²³Na in the p1/2–s1/2–d5/2 shell model with a contact force

²³Na is modelled as five protons and six neutrons outside an inert ¹²C core, in the finite basis of the orbits 0p1/2, 1s1/2 and 0d5/2 at ε = 0, 3.1 and 3.9 MeV. They interact only through the contact force −C b³ δ(r₁ − r₂), for oscillator orbitals of length b, with C = 80 MeV for pairs of isospin 0 and 50 MeV for isospin 1. Bound the ground-state energy E, the lowest of 6,338 levels.

Bounds are rounded outwards (lower ones down, upper ones up). Gaps come from the printed numbers, and each set of other percentages is rounded to sum to 100%, counting any unlisted rest.

Diagonal elements of the interaction V, in MeV:
p1/2–p1/2, J = 0, 1: −1.32, −2.12
p1/2–s1/2, J = 0, 1: −2.33, −1.55 (T = 0) and 0, −0.49 (T = 1)
p1/2–d5/2, J = 2, 3: −2.96, −1.69 (T = 0) and 0, −0.79 (T = 1)
s1/2–s1/2, J = 0, 1: −2.03, −3.25
s1/2–d5/2, J = 2, 3: −0.63, −1.59 (T = 0) and −0.60, 0 (T = 1)
d5/2–d5/2, J = 0…5: −2.50, −2.17, −0.57, −1.22, −0.24, −1.90
Between J = 0 pairs in p1/2, s1/2, d5/2, V ≈ [−1.32, −0.73, −1.60; −0.73, −2.03, −0.86; −1.60, −0.86, −2.50].

Average over all determinants of protons (p1/2)² (s1/2)² (d5/2)¹, neutrons (p1/2)² (s1/2)² (d5/2)². Pair counts times means of the unrounded V, isospin 0 then 1, are 3·(−2.116) + 3·(−1.323) for p1/2–p1/2, 4·(−1.746) + 12·(−0.364) for p1/2–s1/2, 3·(−2.222) + 9·(−0.463) for p1/2–d5/2, 3·(−3.254) + 3·(−2.034) for s1/2–s1/2, 3·(−1.191) + 9·(−0.248) for s1/2–d5/2 and (7/6)·(−1.714) + (11/6)·(−0.500) for d5/2–d5/2. With Σε = 24.1, this centroid gives E ≤ −32.98.

H is the sum over 55 pairs of V + (ε₁ + ε₂)/10, whose lowest eigenvalues, with their (J, T), are at least −3.778 (1⁺, 0), −3.694 (0⁺, 1), −2.574 (2⁻, 0) and −2.047 (1⁺, 0). So E ≥ 55·(−3.778) ≥ −207.79. By Sasaki's bound one pair state holds at most (11 − 1)/2 = 5 pairs, so filling the multiplets gives E ≥ 15·(−3.778) + 15·(−3.694) + 25·(−2.574) ≥ −176.43.

Minimizing ⟨H⟩ over two-body density matrices that obey necessary conditions gives a lower bound. Coupled to good angular momentum, the matrix has 30 entries, with ⟨T²⟩ ≥ 3/4. D, Q and G require ⟨O†O⟩ ≥ 0 for O = aa, a†a† and a†a, and T1 and T2 require ⟨O†O + OO†⟩ ≥ 0 for a†a†a† and a†a†a, in blocks labelled by the rank, parity and isospin of O. Where a row's optimum clearly violates a block not yet imposed, one is named.
conditions | blocks, largest size | E ≥ | gap | violated eigenvalue | time
D | 16, 3 | −204.60 | 3521% | G(1⁻, 0): −5.1 | 20 ms
DQ | 32, 3 | −135.08 | 2054% | G(1⁺, 0): −3.3 | 30 ms
DG | 36, 3 | −45.03 | 154% | Q(1⁺, 0): −0.18 | 30 ms
DQG | 52, 3 | −43.91 | 131% | T2(7/2⁺, 1/2): −0.18 | 40 ms
+T1 | 75, 8 | −42.57 | 102% | T2(7/2⁺, 1/2): −0.076 | 70 ms
+T2 | 102, 24 | −40.39 | 56% | – | 0.2 s
From above, Hartree–Fock (0.1 s) gives −35.15 and diagonalization in the better parity sector (3,188 states, 0.2 s) gives −37.72. So −40.39 ≤ E ≤ −37.72 MeV, with the lower bound from the +T2 row, whose own certificate isn't printed. Gaps to that upper bound are shares of 4.74 MeV, the trial state's gain below the centroid.

In the trial state, the DQG certificate's squares make up its gap of 6.19 MeV (G 72%, D 19%, Q 9%). Of its 20 G blocks, these matter most. Listed, from unrounded values, are the lowest eigenvalue at the DQ optimum, the MeV lost if the block is dropped, its squares' value in the trial state, and the main transitions in its leading square.
block | eigenvalue | loss | value | transitions
(1⁺, 0) | −3.27 | 3.4 | 0.70 | 99% d5/2→d5/2
(1⁺, 1) | −0.84 | 2.9 | 0.94 | 61% s1/2→s1/2, 26% d5/2→d5/2, 13% p1/2→p1/2
(3⁺, 0) | −2.97 | 2.8 | 0.57 | 89% d5/2→d5/2, 10% d5/2→s1/2
(2⁺, 0) | −3.00 | 1.1 | 0.46 | 76% d5/2→s1/2, 22% s1/2→d5/2
(3⁻, 0) | −2.48 | 0.76 | 0.46 | 83% d5/2→p1/2, 17% p1/2→d5/2
(0⁻, 1) | −1.12 | 0.46 | 0.10 | 80% s1/2→p1/2, 20% p1/2→s1/2
(3⁺, 1) | −0.91 | 0.40 | 0.61 | 44% d5/2→s1/2, 44% d5/2→d5/2, 12% s1/2→d5/2
(0⁺, 1) | −0.17 | 0.30 | 0.31 | 72% p1/2→p1/2, 28% d5/2→d5/2

The orbits' occupations (uncertified), and the number of pairs in the fullest J = 0 isotriplet, with I the total spin:
optimum | p1/2 | s1/2 | d5/2 | pairs | ⟨I²⟩
DQ | 2.74 | 1.98 | 6.29 | 29.29 | −353.2
DQG | 3.60 | 2.86 | 4.54 | 3.43 | 0.0
+T1 | 3.66 | 3.28 | 4.06 | 3.50 | 0.0
+T2 | 3.79 | 3.56 | 3.66 | 3.12 | 1.0
Hartree–Fock | 4.00 | 3.89 | 3.11 | 3.00 | 14.4
diagonalization | 3.86 | 3.73 | 3.41 | 2.98 | 8.8

Neighbouring nuclei, with the same H, have these two lower bounds and upper bound:
nucleus | DQG | +T2, proton number fixed exactly | E ≤
²¹Na | −33.69 | −30.14 | −28.68
²²Na | −39.17 | −35.67 | −32.97
²³Na | −43.91 | −39.59 | −37.72
²⁴Na | −47.93 | −43.25 | −40.39
²⁵Na | −50.49 | −46.77 | −45.05
For ²³Na itself, fixing the proton number sharpens the result to E ≥ −39.59 MeV. Removing a neutron from ²³Na changes E by 2.05 to 6.62 MeV. E(²²Na) + E(²⁴Na) − 2E(²³Na) is between −3.48 and 5.82, which leaves its sign open.